Choosing moments to bound the energy of a 12-site piece of the triangular lattice in the Hubbard model

The sites, with one orbital each, lie on a triangular grid:

   1           2
 3   4   5   6   7   8
       9  10  11
            12

The 19 nearest-neighbour bonds are 3–4–5–6–7–8, 9–10–11–12, 1–3, 1–4, 2–6, 2–7, 4–9, 5–9, 5–10, 6–10, 6–11, 7–11 and 10–12. The Hamiltonian is H = −Σ tᵢⱼhᵢⱼ + U Σ nᵢ↑nᵢ↓, where hᵢⱼ = Σσ (c†ᵢσ cⱼσ + h.c.) hops along a bond. The hopping tᵢⱼ is 1.5 on 11–12, and 1 on the other bonds, with U = 3.

E₀ is the lowest energy of this finite lattice model with six electrons. Which of nine families of constraints raise a lower bound on it most?

Bounds are rounded outwards (lower ones down, upper ones up). Unless stated otherwise, gaps and percentages come from the printed numbers.

The one-electron levels are −3.853, −2.506, −1.608, −1.177, −0.309, 0.510, 0.857, 1, 1.057, 1.808, 2.023 and 2.198, so six free electrons close a shell below a gap of 0.431, at a total of −15.93. With the interaction, the best determinant found, which breaks spin symmetry with |n↑ − n↓| up to 0.28, gives E₀ ≤ −13.567, and a Lanczos vector of spin 0 over 48,400 determinants gives E₀ ≤ −14.128. Their difference, 0.561, serves as the correlation energy.

A ground state makes the matrix ⟨A†B⟩ positive semidefinite for A, B in any list of operators, and has ⟨A†(Σnᵢ − 6)⟩ = 0, so the least ⟨H⟩ under these conditions is a lower bound. The first list has 1, cᵢσ, nᵢ, nᵢ↑nᵢ↓, cᵢ↑cᵢ↓, the spins Sᵢ and their adjoints. Averaging over spin rotations and the symmetry (1↔3) leaves 413 unknown moments, and the bound is −15.935, which up to rounding is no better than dropping the interaction. No state has the optimal moments found. They make site 7 empty, single and double with probabilities p₀ = 0.215, p₁ = 0.785 and p₂ = 0.000, for which Cauchy–Schwarz limits √(⟨h₂₇⟩² + ⟨h₆₇⟩² + ⟨h₇₈⟩² + ⟨h₇,₁₁⟩²) to √(8p₁)(√p₀ + √p₂) = 1.16, yet they have √(1.205² + 1.049² + 0.780² + 0.550²) = 1.86.

At site 9 the equations of motion are
  [c₉↑, H] = −c₄↑ − c₅↑ − c₁₀↑ + 3n₉↓c₉↑,
  [n₉↓c₉↑, H] = 3n₉↓c₉↑ − (n₉↓c₄↑ − S⁻₉c₄↓ + c†₄↓c₉↑c₉↓) − (n₉↓c₅↑ − S⁻₉c₅↓ + c†₅↓c₉↑c₉↓) − (n₉↓c₁₀↑ − S⁻₉c₁₀↓ + c†₁₀↓c₉↑c₉↓).
They suggest some of these nine candidates, each taken together with adjoints, spin-rotated images and i ↔ j:
- Hubbard operators: nᵢ↓cᵢ↑ on the 12 sites
- spin-flip hops: c†ᵢ↑cⱼ↓ on the 19 bonds
- triplet pairs: cᵢ↑cⱼ↑ on the 19 bonds
- spin-dressed electrons: Sᶻᵢcⱼ↑ + S⁻ᵢcⱼ↓ on the 19 bonds
- charge-dressed electrons: nᵢcⱼ↑ on the 19 bonds
- spin-3/2 operators: S⁺ᵢcⱼ↓ on the 19 bonds
- spin twists: Sᵢ×Sⱼ on the 19 bonds
- two-site density matrices: ρ ⪰ 0 on the 19 bonds
- three-site density matrices: ρ ⪰ 0 on the 35 connected triples

Each round tries every candidate left. The table gives the share of the remaining gap that it closes, and the best is kept. A row ends when its family is kept, and too large means over 3500 moments. Nothing tried in round 5 reaches 2%, so we stop there. Figures for sets whose bounds aren't printed use unrounded values.

candidate | round 1 | round 2 | round 3 | round 4 | round 5
Hubbard operators | 63%
spin-flip hops | 0.4% | 0% | 4% | 2% | 1%
triplet pairs | 0% | 0% | 0% | 0% | 0%
spin-dressed electrons | 0% | 69%
charge-dressed electrons | 3% | 54% | too large | too large | too large
spin-3/2 operators | 0% | 0% | 18% | 5%
spin twists | 0% | 0% | 0% | <0.1% | 0%
two-site density matrices | 17% | 10% | 19%
three-site density matrices | 63% | 51% | too large | too large | too large

round | added | moments | largest block | seconds for the kept set | E₀ ≥ | gap/correlation energy
1 | Hubbard operators | 580 | 22 | 0.2 | −14.790 | 118%
2 | spin-dressed electrons | 1707 | 57 | 2.6 | −14.333 | 37%
3 | two-site density matrices | 1707 | 57 | 3.0 | −14.294 | 30%
4 | spin-3/2 operators | 2075 | 57 | 5.3 | −14.286 | 28%

The spin-dressed electrons work together with the Hubbard operators: they raise the bound by under 0.001 in round 1, but by 0.457 in round 2. Once the two-site density matrices are in, the gain from spin-3/2 operators falls from 0.037 to 0.008. Leaving one family out of the final set multiplies its gap by 5.6 (Hubbard operators), 3.8 (spin-dressed electrons), 1.07 (two-site density matrices) and 1.05 (spin-3/2 operators).

Here are some uncertified moments of the optima found, beside the symmetry-averaged trial state's. Spin correlations are left out where the energy needn't fix them yet.

moment | round 1 | round 2 | round 4 | trial state
⟨n₁⟩ | 0.505 | 0.471 | 0.471 | 0.455
⟨n₂⟩ | 0.415 | 0.467 | 0.469 | 0.497
⟨n₄⟩ | 0.604 | 0.627 | 0.629 | 0.632
⟨n₅⟩ | 0.525 | 0.485 | 0.482 | 0.457
⟨n₆⟩ | 0.505 | 0.514 | 0.518 | 0.513
⟨n₁↑n₁↓⟩ | 0.008 | 0.017 | 0.020 | 0.022
⟨n₂↑n₂↓⟩ | 0.003 | 0.015 | 0.017 | 0.025
⟨n₄↑n₄↓⟩ | 0.040 | 0.060 | 0.061 | 0.065
⟨n₅↑n₅↓⟩ | 0.016 | 0.027 | 0.027 | 0.031
⟨n₆↑n₆↓⟩ | 0.026 | 0.037 | 0.038 | 0.041
⟨h₁₃⟩ | 1.011 | 0.922 | 0.921 | 0.885
⟨h₁₄⟩ | 0.943 | 0.931 | 0.927 | 0.940
⟨h₂₆⟩ | 0.724 | 0.750 | 0.754 | 0.768
⟨h₂₇⟩ | 0.956 | 1.016 | 1.014 | 1.085
⟨h₄₅⟩ | 0.723 | 0.785 | 0.791 | 0.789
⟨S₁·S₃⟩ | – | −0.063 | −0.066 | −0.077
⟨S₁·S₄⟩ | – | −0.108 | −0.111 | −0.109
⟨S₂·S₆⟩ | – | −0.048 | −0.050 | −0.057
⟨S₂·S₇⟩ | – | −0.126 | −0.125 | −0.159

The mean occupations per one-electron orbital, each rounded on its own, are:

level | round 1 | round 2 | round 4 | trial state
−3.853 | 1.969 | 1.976 | 1.972 | 1.967
−2.506 | 1.872 | 1.940 | 1.938 | 1.943
−1.608 | 1.397 | 1.651 | 1.683 | 1.884
−1.177 | 0.727 | 0.317 | 0.289 | 0.067
−0.309 | 0.017 | 0.022 | 0.023 | 0.030
0.510 | 0.004 | 0.016 | 0.017 | 0.018
0.857 | 0.007 | 0.022 | 0.022 | 0.023
1.000 | 0.000 | 0.010 | 0.010 | 0.012
1.057 | 0.002 | 0.014 | 0.014 | 0.015
1.808 | 0.001 | 0.014 | 0.014 | 0.017
2.023 | 0.002 | 0.010 | 0.010 | 0.014
2.198 | 0.0004 | 0.008 | 0.008 | 0.011

With the multipliers checked in interval arithmetic, the families kept give −14.286 ≤ E₀ ≤ −14.128. For other values of U, here is the bracket with the first list and Hubbard operators, and the share of it that one more family closes. Families that would need 1800 moments or more in the original model are left out.

U | −8 | −2 | 1 | 2 | 4 | 8 | 16
E₀ ≤ | −29.280 | −17.961 | −15.200 | −14.608 | −13.735 | −12.722 | −11.847
E₀ ≥ | −30.371 | −18.384 | −15.350 | −15.018 | −14.623 | −14.262 | −14.003
spin-flip hops | 0% | 0% | 0% | 0% | 0% | <0.1% | 0.3%
triplet pairs | 0% | 0% | 0% | 0% | 0% | 0% | 0%
spin-dressed electrons | 17% | 47% | 72% | 70% | 69% | 69% | 70%
charge-dressed electrons | 36% | 49% | 61% | 56% | 54% | 56% | 58%
spin-3/2 operators | 0% | 0% | 0% | 0% | 0% | 0% | 0%
spin twists | 0% | 0% | 0% | 0% | 0% | 0% | 0%
two-site density matrices | 7% | 8% | 15% | 11% | 10% | 14% | 16%